Proving Temple's hypothesis for ¹A₁′, ³A₂″ and ³E′ in two electrons on six charges 1/2 (triangular prism, R = 3 bohr)

Two electrons move in the continuum around fixed point charges: a right triangular prism with every edge R has X(1), X(2) and X(3) at its base, and X(4), X(5) and X(6) above them in that order, where R = 3. In atomic units Ĥ = h₁ + h₂ + 1/r₁₂, with h = −∇²/2 − (1/2)/r_X(1) − (1/2)/r_X(2) − (1/2)/r_X(3) − (1/2)/r_X(4) − (1/2)/r_X(5) − (1/2)/r_X(6). Energies omit the Coulomb energy among the centres, 9·(1/4)/3 + 6·(1/4)/4.243 ≈ 1.104. The point group is D3h, with X(1) at (1.73, 0, −1.50) and the others placed by symmetry. In each of the sectors ¹A₁′ (totally symmetric), ³A₂″ (transforming like z) and ³E′ (transforming like x), the levels are E₀ ≤ E₁ ≤ …, with each multiplet counted once. How much repulsion must a bound on E₁ keep for Temple's inequality to bound E₀?

Bounds are rounded outwards (lower ones and ρ down, upper ones up). Gaps and widths come from the printed numbers, and the gaps are rounded up.

For a normalized ψ of K symmetrized correlated Gaussians, λ = ⟨Ĥ⟩ is an upper bound and r = (Ĥ − λ)ψ is the residual. If λ < ρ ≤ E₁, then (Ĥ − E₀)(Ĥ − ρ) ≥ 0, which gives Temple's E₀ ≥ λ − ‖r‖²/(ρ − λ). Even with half its kinetic energy, h is certified to stay above −1.16. So with T the electrons' kinetic energy and any s > 0, Ĥ + c ≥ (T + s)/2 for c = 2.32 + s/2. Dividing the product by Ĥ + c discounts the residual's short wavelengths, and gives the weighted bound E₀ ≥ λ − μ(ρ + c)/(ρ − λ) for a certified μ ≥ 2⟨r|(T + s)⁻¹|r⟩. Both norms are rounded up far enough to cover the rounding of λ.

The states of h below −0.207 are counted by the eigenvalues above 1 of its Birman–Schwinger kernel. Expanding that in 1710 Sturmians, with a bound on the rest, shows that eigenvalue number 30 is at most 0.947, so there are only 29: 6×a₁′ + 4×a₂″ + 6×e′ + 3×e″ + a₂′. Gaussian orbitals |i⟩ approximate those, and 2×a₁′ + e″ + e′ more allow for correlation. Bounds on their residuals prove h ≥ Σ eᵢ|i⟩⟨i| − 0.207(1 − P), where P projects on all 35. These are the main ones used below, with their radius about the centre of charge and their e:

orbital | √⟨r²⟩ | e
1a₁′ | 2.34 | −1.0038
1a₂″ | 2.99 | −0.7648
1e′ | 3.08 | −0.7198
1e″ | 3.88 | −0.5050
2a₁′ | 4.7 | −0.4904
3a₁′ | 4.4 | −0.4469
2e′ | 4.5 | −0.4391
2a₂″ | 6.1 | −0.3761
3e′ | 6.3 | −0.3618
4a₁′ | 8.1 | −0.2849
4e′ | 6.3 | −0.2831
3a₂″ | 6.4 | −0.2818
5e′ | 8.4 | −0.2538
4a₂″ | 10 | −0.2253

Without repulsion a configuration has its bare energy, the sum of its e. A state with an electron outside P is only known to lie above −1.0038 − 0.207 = −1.2108, a ceiling on every bound from these orbitals. Bazley's projection restores part of the repulsion: by Cauchy–Schwarz, 1/r₁₂ is at least the operator that is (Q r₁₂ Q)⁻¹ on a set Q of configurations and 0 elsewhere, so that replacement lowers every level. A bound is set either by an eigenvalue of the matrix inside Q or by something left outside. Q starts from the lowest two configurations. Each later step adds the lowest one outside if that holds the bound down, and otherwise the one that gains most at that step. The first few give a certificate: with their bare energies D on a diagonal and a rounded matrix M ≥ Q r₁₂ Q, completing squares in D + M⁻¹ − x leaves as many negative ones as there are eigenvalues below x. That is done with the exact M⁻¹ and shown rounded, without terms under 0.0005, and rounding M and x can leave it a little below the table's row for the same configurations. The conclusions use each table's last row, and not these short certificates. Each table also shows how far below λ the two bounds on E₀ fall with that ρ, rounded up.

¹A₁′ has 8·9/2 (a₁′⊗a₁′) + 4·5/2 (a₂″⊗a₂″) + 7·8/2 (e′⊗e′) + 4·5/2 (e″⊗e″) + 1·2/2 (a₂′⊗a₂′) = 85 configurations. With K = 128 (85 s), λ = −1.65142193, ‖r‖² = 0.000783, s = 0.5, c = 2.57 and μ = 5.76×10⁻⁷.

added to Q | its bare energy | ρ set by | ρ | ρ − λ | Temple gap | weighted gap
nothing |  | (1a₂″)² | −1.530 | 0.12142193 | 0.00645 | 0.00000494
(1a₁′)² | −1.0038 − 1.0038 = −2.0076 | (1a₂″)² | −1.530 | 0.12142193 | 0.00645 | 0.00000494
(1a₂″)² | −0.7648 − 0.7648 = −1.5296 | 1a₁′ 2a₁′ | −1.495 | 0.15642193 | 0.00501 | 0.00000396
1a₁′ 2a₁′ | −1.0038 − 0.4904 = −1.4942 | 1a₁′ 3a₁′ | −1.451 | 0.20042193 | 0.00391 | 0.00000322
1a₁′ 3a₁′ | −1.0038 − 0.4469 = −1.4507 | (1e′)² | −1.440 | 0.21142193 | 0.00371 | 0.00000308
(1e′)² | −0.7198 − 0.7198 = −1.4396 | 1a₁′ 4a₁′ | −1.289 | 0.36242193 | 0.00217 | 0.00000204
1a₁′ 4a₁′ | −1.0038 − 0.2849 = −1.2887 | Q's matrix | −1.287 | 0.36442193 | 0.00215 | 0.00000203
all 85 |  | Q's matrix | −1.276 | 0.37542193 | 0.00209 | 0.00000199

Dropping the repulsion already gives ρ > λ. For the first three, with x = −1.279:

rows of M | rows of M⁻¹, to four decimals | diagonal of D + M⁻¹ − x
3.06  −0.57  −0.79 | 0.3487  0.0444  0.0529 | −0.3799
−0.57  3.88  0.50 | 0.0444  0.2669  −0.0205 | 0.0163
−0.79  0.50  4.79 | 0.0529  −0.0205  0.2196 | 0.0044

The quadratic form is about −0.380(v₁ − 0.117v₂ − 0.139v₃)² + 0.0215(v₂ − 0.668v₃)² + 0.0022v₃². Outside Q nothing is below 1a₁′ 3a₁′ at −1.4507, so E₁ ≥ −1.4507.

³A₂″ has 8·4 (a₁′⊗a₂″) + 7·4 (e′⊗e″) = 60 configurations. With K = 128 (85 s), λ = −1.50838526, ‖r‖² = 0.000734, s = 0.5, c = 2.57 and μ = 7.91×10⁻⁷.

added to Q | its bare energy | ρ set by | ρ | ρ − λ | Temple gap | weighted gap
nothing |  | 1a₁′ 2a₂″ | −1.380 | 0.12838526 | 0.00572 | 0.00000734
1a₁′ 1a₂″ | −1.0038 − 0.7648 = −1.7686 | 1a₁′ 2a₂″ | −1.380 | 0.12838526 | 0.00572 | 0.00000734
1a₁′ 2a₂″ | −1.0038 − 0.3761 = −1.3799 | 1a₁′ 3a₂″ | −1.286 | 0.22238526 | 0.00331 | 0.00000457
1a₁′ 3a₂″ | −1.0038 − 0.2818 = −1.2856 | 1a₂″ 2a₁′ | −1.256 | 0.25238526 | 0.00291 | 0.00000412
1a₂″ 2a₁′ | −0.7648 − 0.4904 = −1.2552 | 1a₁′ 4a₂″ | −1.230 | 0.27838526 | 0.00264 | 0.00000381
1a₁′ 4a₂″ | −1.0038 − 0.2253 = −1.2291 | 1e′ 1e″ | −1.225 | 0.28338526 | 0.00260 | 0.00000376
1e′ 1e″ | −0.7198 − 0.5050 = −1.2248 | Q's matrix | −1.215 | 0.29338526 | 0.00251 | 0.00000366
all 60 |  | Q's matrix | −1.212 | 0.29638526 | 0.00248 | 0.00000363

Dropping the repulsion already gives ρ > λ. For the first three, with x = −1.215:

rows of M | rows of M⁻¹, to four decimals | diagonal of D + M⁻¹ − x
4.10  −0.60  0.02 | 0.2474  0.0241  −0.0005 | −0.3062
−0.60  6.17  −0.08 | 0.0241  0.1644  0.0020 | −0.0005
0.02  −0.08  6.40 | −0.0005  0.0020  0.1563 | 0.0857

The quadratic form is about −0.306(v₁ − 0.079v₂ + 0.002v₃)² + 0.0857(v₃ + 0.023v₂)² + 0.0014v₂². Outside Q nothing is below 1a₂″ 2a₁′ at −1.2552, so E₁ ≥ −1.2552.

³E′ has 8·7 (a₁′⊗e′) + 4·4 (a₂″⊗e″) + 7·6/2 (e′⊗e′) + 7·1 (e′⊗a₂′) + 4·3/2 (e″⊗e″) = 106 configurations. With K = 128 (86 s), λ = −1.4617128, ‖r‖² = 0.00145, s = 0.5, c = 2.57 and μ = 2.90×10⁻⁶.

added to Q | its bare energy | ρ set by | ρ | ρ − λ | Temple gap | weighted gap
nothing |  | 1a₁′ 2e′ | −1.443 | 0.0187128 | 0.0775 | 0.0001747
1a₁′ 1e′ | −1.0038 − 0.7198 = −1.7236 | 1a₁′ 2e′ | −1.443 | 0.0187128 | 0.0775 | 0.0001747
1a₁′ 2e′ | −1.0038 − 0.4391 = −1.4429 | 1a₁′ 3e′ | −1.366 | 0.0957128 | 0.0152 | 0.0000365
1a₁′ 3e′ | −1.0038 − 0.3618 = −1.3656 | 1a₁′ 4e′ | −1.287 | 0.1747128 | 0.00830 | 0.0000213
1a₁′ 4e′ | −1.0038 − 0.2831 = −1.2869 | 1a₂″ 1e″ | −1.270 | 0.1917128 | 0.00757 | 0.0000197
1a₂″ 1e″ | −0.7648 − 0.5050 = −1.2698 | 1a₁′ 5e′ | −1.258 | 0.2037128 | 0.00712 | 0.0000187
1a₁′ 5e′ | −1.0038 − 0.2538 = −1.2576 | Q's matrix | −1.234 | 0.2277128 | 0.00637 | 0.0000171
all 106 |  | Q's matrix | −1.229 | 0.2327128 | 0.00624 | 0.0000168

Dropping the repulsion already gives ρ > λ. For the first three, with x = −1.234:

rows of M | rows of M⁻¹, to four decimals | diagonal of D + M⁻¹ − x
4.07  −0.07  −0.62 | 0.2495  0.0030  0.0244 | −0.2401
−0.07  4.75  0.13 | 0.0030  0.2107  −0.0040 | 0.0018
−0.62  0.13  6.32 | 0.0244  −0.0040  0.1607 | 0.0291

The quadratic form is about −0.240(v₁ − 0.013v₂ − 0.102v₃)² + 0.0316(v₃ − 0.118v₂)² + 0.0014v₂². Outside Q nothing is below 1a₁′ 4e′ at −1.2869, so E₁ ≥ −1.2869.

Below, E₀ is enclosed by λ and the smallest gap. Separate Ritz calculations bound E₁ from above. The width of E₀'s enclosure is given relative to the ionization energy (the ion's ground energy, from a separate trial function, less this level's upper bound: −1.004 + 1.651 = 0.647 for ¹A₁′, −1.004 + 1.508 = 0.504 for ³A₂″, −1.004 + 1.461 = 0.457 for ³E′).

sector | leading configurations of E₀ → E₁ (uncertified) | E₀ | width | E₁ | E₁ − E₀
¹A₁′ | (1a₁′)² (91%) → (1a₂″)² (46%) | [−1.65142392, −1.65142193] | 0.00031% | [−1.276, −1.271] | [0.375, 0.381]
³A₂″ | 1a₁′ 1a₂″ (97%) → 1a₁′ 2a₂″ (83%) | [−1.50838889, −1.50838526] | 0.00072% | [−1.212, −1.206] | [0.296, 0.303]
³E′ | 1a₁′ 1e′ (96%) → 1a₁′ 2e′ (85%) | [−1.4617296, −1.4617128] | 0.0037% | [−1.229, −1.224] | [0.232, 0.238]

The second Ritz value of ψ's Gaussians, −1.253 in ¹A₁′, −1.204 in ³A₂″ and −1.196 in ³E′, is above E₁ and would be a false ρ. The lowest triplet is ³A₂″, as the same methods give ³E′ ≥ −1.4617296, ³A₁′ ≥ −1.2877, ³E″ ≥ −1.2693 and at least −1.2108 in every other sector.